A lower bound worked in full for triplet CCS, (4e, 4o)

The model geometry, chosen for the triplet, is linear, with these bond lengths in Å: C1–C2 1.32; C2–S 1.57. H is the Coulomb Hamiltonian of 4 electrons in the 4 natural orbitals of a ³A₂ CASSCF/cc-pVDZ solution, with 12 inner orbitals (8 a₁, 2 b₁, 2 b₂) kept full.

Orbitals (C2v labels; main atomic weights):
1 (a₁): σ(C2–S); S 3p 48%, C2 2p 31%
2 (b₁), 3 (b₂): mixed π; C1 2p 48%, S 3p 30%
4 (a₁): σ*(C2–S); S 3p 42%, C2 2p 20%, C2 2s 19%

With E_pq = Σ_σ a†_pσ a_qσ, and leaving out the constant energy of the nuclei and inner orbitals, H = Σ h_pq E_pq + ½ Σ (pq|rs)(E_pq E_rs − δ_qr E_ps). The integrals below, rounded to whole millihartrees (mEh), define this finite model, whose lower bounds say nothing about the continuum. Those not related to them by permutation symmetry are zero.
h₁₁ = −2063, h₂₂ = −1389, h₃₃ = −1389, h₄₄ = −1092, h₁₄ = −165
(11|11) = 619, (22|22) = 373, (33|33) = 373, (44|44) = 618, (11|22) = 331, (11|33) = 331, (11|44) = 599, (22|33) = 346, (22|44) = 334, (33|44) = 334
(12|12) = 7, (13|13) = 7, (14|14) = 143, (23|23) = 14, (24|24) = 11, (34|34) = 11
(11|14) = 93, (12|24) = 1, (13|34) = 1, (14|22) = 37, (14|33) = 37, (14|44) = 92

Enclose its lowest triplet energy E by a trial state and a certificate short enough to check.

Energy bounds are rounded outwards (lower ones down, upper ones up), and floors on eigenvalues and the certificate's constant are rounded down. Gaps come from the printed energies.

The determinant Φ with occupations |2110⟩ and parallel open spins has E₀ = 2h₁₁ + h₂₂ + h₃₃ + (11|11) + 2(11|22) + 2(11|33) + (22|33) − (12|12) − (13|13) − (23|23) = −4643. These orthogonal functions have its spin:
E₄₁²Φ/2, with coupling to Φ (14|14) = 143, lies −2h₁₁ + 2h₄₄ − (11|11) + (44|44) − 2(11|22) − 2(11|33) + 2(22|44) + 2(33|44) + (12|12) + (13|13) − (24|24) − (34|34) = 1945 above it
On Φ and these, H − E₀ has the lower triangle [0; 143, 1945]. The coefficients 1, −0.07 give E ≤ −4643 − 10.4895/1.0049 ≤ −4653.43. Full CI, which is numerically exact, gives E ≤ −4653.464, so the correlation energy E₀ − E is 10.464 mEh.

On 4 electrons, H is a sum over pairs of K = (h + h′)/3 + v, where h and h′ act on the pair's two electrons and v is their repulsion. A triplet has on average 2 singlet and 4 triplet pairs. Each costs at least K's lowest eigenvalue for its spin (the D condition). The normalized pair 11 has 2×(−2063)/3 + 619 = −756.3, and 12 has (−2063 − 1389)/3 + 331 ± 7. Here are K's blocks, as rounded lower triangles, each with a floor on its eigenvalues that was proved by exact elimination.
Singlet 11, 14, 22, 33, 44: [−756.3; 53.7, −309.7; 7.0, 1.4, −553.0; 7.0, 1.4, 14.0, −553.0; 143.0, 52.3, 11.0, 11.0, −110.0] ≥ −790.4
Singlet 12, 24: [−812.7; −17.0, −482.0] ≥ −813.6
Singlet 13, 34: [−812.7; −17.0, −482.0] ≥ −813.6
Singlet 23: −566.0
Triplet 12, 24: [−826.7; 19.0, −504.0] ≥ −827.9
Triplet 13, 34: [−826.7; 19.0, −504.0] ≥ −827.9
Triplet 14: at least −595.7
Triplet 23: −594.0
So E ≥ −2×813.6 − 4×827.9 = −4938.8, a gap of 2727% of the correlation energy.

Holes give the Q condition. The full shell has the Fock elements F₁₁ = −2063 + 619 + 2×331 − 7 + 2×331 − 7 + 2×599 − 143 = 921, F₂₂ = −1389 + 373 + 2×331 − 7 + 2×346 − 14 + 2×334 − 11 = 974, F₃₃ = −1389 + 373 + 2×331 − 7 + 2×346 − 14 + 2×334 − 11 = 974, F₄₄ = −1092 + 618 + 2×599 − 143 + 2×334 − 11 + 2×334 − 11 = 1895 and F₁₄ = 166, and the energy tr(h + F) = −1169. Its 4 holes have −F for h and the same repulsion, and form 2 singlet and 4 triplet pairs.
Singlet 11, 14, 22, 33, 44: [5.0; 53.3, −196.7; 7.0, 1.4, −276.3; 7.0, 1.4, 14.0, −276.3; 143.0, 51.9, 11.0, 11.0, −645.3] ≥ −679.2
Singlet 12, 24: [−293.7; −17.3, −611.3] ≥ −612.3
Singlet 13, 34: [−293.7; −17.3, −611.3] ≥ −612.3
Singlet 23: at least −289.4
Triplet 12, 24: [−307.7; 19.3, −633.3] ≥ −634.5
Triplet 13, 34: [−307.7; 19.3, −633.3] ≥ −634.5
Triplet 14: at least −482.7
Triplet 23: at least −317.4
So E ≥ −1169 − 2×679.2 − 4×634.5 = −5065.4, a gap of 3937%.

Subtracting squares first does better. Let γ_pq = ⟨E_pq⟩ and Γ_pq,rs = Σ_στ ⟨a†_pσ a†_qτ a_sτ a_rσ⟩ = Γ_qp,sr = Γ_rs,pq in a real state, so that ⟨H⟩ = Σ h_pq γ_pq + ½ Σ (pr|qs) Γ_pq,rs. ‖B‖² is ⟨B†B⟩ summed over any spin components, P†_pq = a†_p↑a†_q↓ + a†_q↑a†_p↓ (one term if p = q), and σ_pq = a†_p σ a_q with Pauli's matrices.
s₁ = ‖P†₁₁ − 0.32P†₁₄ + 0.07P†₄₄‖² = 1.2097 − 1.1024γ₁₁ − 0.1073γ₄₄ + 0.6848γ₁₄ + 0.5Γ₁₁,₁₁ + 0.1024Γ₁₄,₁₄ + 0.1024Γ₁₄,₄₁ + 0.00245Γ₄₄,₄₄ − 0.64Γ₁₁,₁₄ + 0.07Γ₁₁,₄₄ − 0.0448Γ₁₄,₄₄
s₂ = ‖P†₁₄ + 0.31P†₁₁ + 0.02P†₄₄‖² = 2.0965 − 1.0961γ₁₁ − 1.0004γ₄₄ − 0.66γ₁₄ + 0.04805Γ₁₁,₁₁ + Γ₁₄,₁₄ + Γ₁₄,₄₁ + 0.0002Γ₄₄,₄₄ + 0.62Γ₁₁,₁₄ + 0.0062Γ₁₁,₄₄ + 0.04Γ₁₄,₄₄
s₃ = ‖σ₁₄ − 0.07σ₄₁‖² = 0.0147γ₁₁ + 3γ₄₄ − 2.0098Γ₁₄,₁₄ − 1.0049Γ₁₄,₄₁ + 0.42Γ₁₁,₄₄
s₄ = ‖P†₂₂ + P†₃₃ + 0.31P†₁₁‖² = 2.0961 − 0.0961γ₁₁ − γ₂₂ − γ₃₃ + 0.04805Γ₁₁,₁₁ + 0.5Γ₂₂,₂₂ + 0.5Γ₃₃,₃₃ + 0.31Γ₁₁,₂₂ + 0.31Γ₁₁,₃₃ + Γ₂₂,₃₃
s₅ = ‖P†₂₂ − P†₃₃‖² = 2 − γ₂₂ − γ₃₃ + 0.5Γ₂₂,₂₂ + 0.5Γ₃₃,₃₃ − Γ₂₂,₃₃
s₆ = ‖σ₁₄ − 0.07σ₄₁‖² = 0.0147γ₁₁ + 3γ₄₄ − 2.0098Γ₁₄,₁₄ − 1.0049Γ₁₄,₄₁ + 0.42Γ₁₁,₄₄

In ⟨H⟩ − 244s₁ − 416.1s₂ − 108.4s₃ − 19s₄ − 6.4s₅ − 108.4s₆, these coefficients change:
constant: −1.2097×244 − 2.0965×416.1 − 2.0961×19 − 2×6.4 ≥ −1220.15
γ₁₁: −2063 + 1.1024×244 + 1.0961×416.1 − 0.0147×108.4 + 0.0961×19 − 0.0147×108.4 ≈ −1339.29
γ₂₂: −1389 + 19 + 6.4 = −1363.6
γ₃₃: −1389 + 19 + 6.4 = −1363.6
γ₄₄: −1092 + 0.1073×244 + 1.0004×416.1 − 3×108.4 − 3×108.4 ≈ −1299.95
γ₁₄: −330 − 0.6848×244 + 0.66×416.1 ≈ −222.47
Γ₁₁,₁₁: 309.5 − 0.5×244 − 0.04805×416.1 − 0.04805×19 ≈ 166.59
Γ₁₄,₁₄: 599 − 0.1024×244 − 416.1 + 2.0098×108.4 + 2.0098×108.4 ≈ 593.64
Γ₁₄,₄₁: 143 − 0.1024×244 − 416.1 + 1.0049×108.4 + 1.0049×108.4 ≈ −80.22
Γ₂₂,₂₂: 186.5 − 0.5×19 − 0.5×6.4 = 173.8
Γ₃₃,₃₃: 186.5 − 0.5×19 − 0.5×6.4 = 173.8
Γ₄₄,₄₄: 309 − 0.00245×244 − 0.0002×416.1 ≈ 308.32
Γ₁₁,₁₄: 186 + 0.64×244 − 0.62×416.1 ≈ 84.18
Γ₁₁,₂₂: 7 − 0.31×19 = 1.11
Γ₁₁,₃₃: 7 − 0.31×19 = 1.11
Γ₁₁,₄₄: 143 − 0.07×244 − 0.0062×416.1 − 0.42×108.4 − 0.42×108.4 ≈ 32.28
Γ₁₄,₄₄: 184 + 0.0448×244 − 0.04×416.1 ≈ 178.29
Γ₂₂,₃₃: 14 − 19 + 6.4 = 1.4
Sharing each, unrounded, among its equal moments gives new integrals, and a new K.
Singlet 11, 14, 22, 33, 44: [−559.67; 7.09, −366.33; 1.11, 1.41, −561.47; 1.11, 1.41, 1.40, −561.47; 32.28, 73.63, 11.00, 11.00, −250.00] ≥ −563.01
Singlet 12, 24: [−562.96; 0.92, −542.85] ≥ −563.01
Singlet 13, 34: [−562.96; 0.92, −542.85] ≥ −563.01
Singlet 23: at least −549.07
Triplet 12, 24: [−576.96; 1.08, −564.85] ≥ −577.06
Triplet 13, 34: [−576.96; 1.08, −564.85] ≥ −577.06
Triplet 14: at least −205.89
Triplet 23: at least −577.07
So E ≥ −1220.15 − 2×563.01 − 4×577.07 = −4654.45, a gap of 9.4%, and with the short trial state −4654.45 ≤ E ≤ −4653.43.

What each square buys, with the weights optimized afresh each time:
square | E ≥ with those up to it | E ≥ with all but it
s₁ | −4906 | −4901
s₂ | −4750.4 | −4899
s₃ | −4657.9 | −4654.4
s₄ | −4654.8 | −4657.4
s₅ | −4654.4 | −4654.8
s₆ | −4654.4 | −4654.4

A semidefinite program over all squares of aa, a†a† and a†a (DQG) certifies −4653.488 (a gap of 0.23%, in 0.02 s). Adding T1 and T2′, the sums of two squares of cubic operators whose three-electron terms cancel, gives −4653.465 (exact but for rounding).